A moment bootstrap for the extended Hubbard model on the simple cubic lattice at n = 1

Spin-½ electrons move on an infinite three-dimensional lattice. The bond vectors, in the lattice basis, are (1,0,0), (0,1,0), (0,0,1). Each site has six bonds.

  H = Σ_bonds [−t T_ij + V q_i q_j] + Σ_sites (U/2) q_i²,

with T_ij = Σ_σ (c†_iσ c_jσ + h.c.) and q_i = n_i − 1. Here t = 1, V = 1.5 and U = 6. There is n = 1 electron per site, and e is the ground-state energy per site. Which families of operators raise the lower bound on e most?

Bounds on e are rounded outwards (lower ones down, upper ones up). Gaps and percentages come from the rounded bounds.

For any operators O_a, the matrix ⟨O_a† O_b⟩ is positive semidefinite. The expectation values (moments) of a ground state averaged over the symmetries of H, particle–hole included, obey this. So the least energy of all symmetric moments that do, and that have the given density, is a lower bound, which a sum of squares certifies. Sites are named by position, so 100 is the site at (1,0,0). The equation of motion
  [c↑(111), H] = −[c↑(011) + c↑(101) + c↑(110) + c↑(112) + c↑(121) + c↑(211)] + 6(n↓(111) − ½) c↑(111) + 1.5 [q(011) + q(101) + q(110) + q(112) + q(121) + q(211)] c↑(111)
suggests which O to try.

Positive density matrices on single bonds, kept throughout, give e ≥ −6.7967. At that optimum the amplitudes g = ⟨c†_i↑ c_j↑⟩ around a site have Σg² = 6 × 0.4961² ≈ 1.477, above Pauli's limit ⟨n↑⟩(1 − ⟨n↑⟩) = 0.500 × 0.500 ≈ 0.250. Operators are taken from windows: those of radius 0 to 2, counted in bonds, around the sites 000 001 hold 2, 12 and 38 sites. Taking as O every c_i and c†_i in the largest window gives −3.6845. That optimum has Σg² = 6 × 0.1866² ≈ 0.209. The site is empty, spin up, spin down or doubly occupied with probabilities 0.482, 0.018, 0.018 and 0.482, for which Cauchy–Schwarz allows 0.018(√0.482 + √0.482)² ≈ 0.035, so no state has these moments. Adding b_iσ = (2n_i,−σ − 1)c_iσ gives −3.1232. With windows of radius 0, 1 and 2 this bound is −6.7967, −3.3118 and −3.1232.

Upper bounds come from trial states. Uncorrelated sites, filled at random so as to minimize just the on-site terms, have energy 0. A Hartree–Fock state in a doubled cell (densities that differ by up to 1.82 on equivalent sites) gives e ≤ −2.0270. Separate rods holding 2/3 of the bonds, in matrix-product states of bond dimension 50, give e ≤ −0.7449. A gap is the distance from a lower bound to −2.0270, relative to the energy 2.0270 gained over the uncorrelated sites.

Each round now tries every remaining family and keeps the best. One-site operators fill the window of radius 2, and the others that of radius 1, which has 15 bonds. Here a pair i, j is a bond; a triple i, j, k is any three connected sites; l is two bonds from i; S is the spin. Adjoints and all spin components are included. The 4-site ρ is the density matrix of the sites 000 001 010 011. A ground state also has ⟨[H, O]⟩ = 0, which is tried for number-conserving O of low degree whose equation needs no new moments. Each entry is the rise of the rounded lower bound, in percent of the distance 1.0962 from −3.1232 to the upper bound, and 0 stands for anything under 0.05.
family | new moments at first | round 1 | round 2 | round 3 | round 4 | round 5 | round 6
{n_i, n_i², S_i, c†_i c_j} | 87 | 30.4 | 3.1 | 5.7 | kept | kept | kept
{c_i c_i, c_i c_j} | 32 | 0 | 0 | 0 | 0 | 0 | 0
q_i c_j | 39 | 81.4 | kept | kept | kept | kept | kept
S_i c_j | 50 | 18.3 | 5.1 | kept | kept | kept | kept
c†_i c_j c_j | 39 | 2.7 | 0.7 | 0.2 | 1.5 | kept | kept
q_i q_j | 11 | 0 | 0 | 0 | 0 | 0 | 0
S_i b_j | 50 | 18.8 | 0.8 | 0.3 | 0 | 0 | 0.1
c_i c_j c_k | 148 | 0 | 0 | 0 | 0 | 0 | 0
c_i c_l | 57 | 0 | 0 | 0 | 0 | 0 | 0
S_i c_l | 183 | 0.1 | 0.4 | 0.3 | 0.1 | 0 | 0.1
4-site ρ | 96 | 22.7 | 0.6 | 0 | 0 | 0 | 0
⟨[H, O]⟩ = 0 | 0 | no equations | no equations | no equations | 0.8 | 0.5 | kept
Once {n_i, n_i², S_i, c†_i c_j} is in, the gain from c†_i c_j c_j grows from 0.2% to 1.5%. Most of what {n_i, n_i², S_i, c†_i c_j} offered in round 1 is also supplied by q_i c_j. Most of what 4-site ρ offered in round 1 is also supplied by q_i c_j.

In the ladder each row adds to those above it. The last columns are some uncertified means at one optimum. Sums and limits use their unrounded values.
added | moments | largest matrix | seconds for this solve alone | lower bound | gap | q_i² | T_ij | q_i q_j | S_i·S_j | Σg² | its Cauchy–Schwarz limit
bonds only | 7 | 4 | <0.1 | −6.7967 | 235% | 0.562 | 1.985 | −0.562 | −0.328 | 1.477 | 0.246
c_i | 15 | 38 | <0.1 | −3.6845 | 82% | 0.964 | 0.746 | −0.964 | −0.027 | 0.209 | 0.035
b_i | 29 | 76 | <0.1 | −3.1232 | 54% | 0.673 | 0.705 | −0.673 | −0.124 | 0.186 | 0.220
q_i c_j | 68 | 106 | 0.2 | −2.2309 | 10% | 0.826 | 0.445 | −0.750 | −0.048 | 0.074 | 0.143
S_i c_j | 131 | 136 | 0.4 | −2.1747 | 7.3% | 0.836 | 0.424 | −0.758 | −0.020 | 0.067 | 0.137
{n_i, n_i², S_i, c†_i c_j} | 210 | 136 | 0.7 | −2.1127 | 4.2% | 0.850 | 0.393 | −0.774 | −0.018 | 0.058 | 0.128
c†_i c_j c_j | 273 | 166 | 0.9 | −2.0963 | 3.4% | 0.870 | 0.383 | −0.790 | −0.016 | 0.055 | 0.113
⟨[H, O]⟩ = 0 | 273 | 166 | 1 | −2.0908 | 3.1% | 0.886 | 0.367 | −0.811 | −0.014 | 0.050 | 0.101
S_i b_j | 372 | 196 | 2 | −2.0896 | 3.1% | 0.892 | 0.362 | −0.817 | −0.013 | 0.049 | 0.097
all the others at once | 929 | 256 | 8 | −2.0889 | 3.1% | 0.892 | 0.361 | −0.818 | −0.013 | 0.049 | 0.097
A spin with six neighbours has Σ_j S_i·S_j ≥ −2. In the row 'b_i', a site holds a spin with probability 0.328, which allows −0.656, yet the sum is −0.742. The later rows respect this to 0.01.

From the bound −2.0896 after round 6, leaving out q_i c_j costs 0.5295; c_i costs 0.5240; {n_i, n_i², S_i, c†_i c_j} costs 0.0642; b_i costs 0.0211; S_i c_j costs 0.0122; c†_i c_j c_j costs 0.0067; ⟨[H, O]⟩ = 0 costs 0.0063; S_i b_j costs 0.0012.

The gap 0.0619 of the best bound splits among the terms of H by the difference of their uncertified means:
term | coefficient per site | mean in the bound | in the best trial state | part of the gap
q_i² | 3 | 0.89173 | 0.91357 | 0.066
T_ij | −3 | 0.36149 | 0.32833 | 0.099
q_i q_j | 4.5 | −0.81768 | −0.84062 | −0.103

Result: −2.0889 ≤ e ≤ −2.0270, a gap of 3.1%.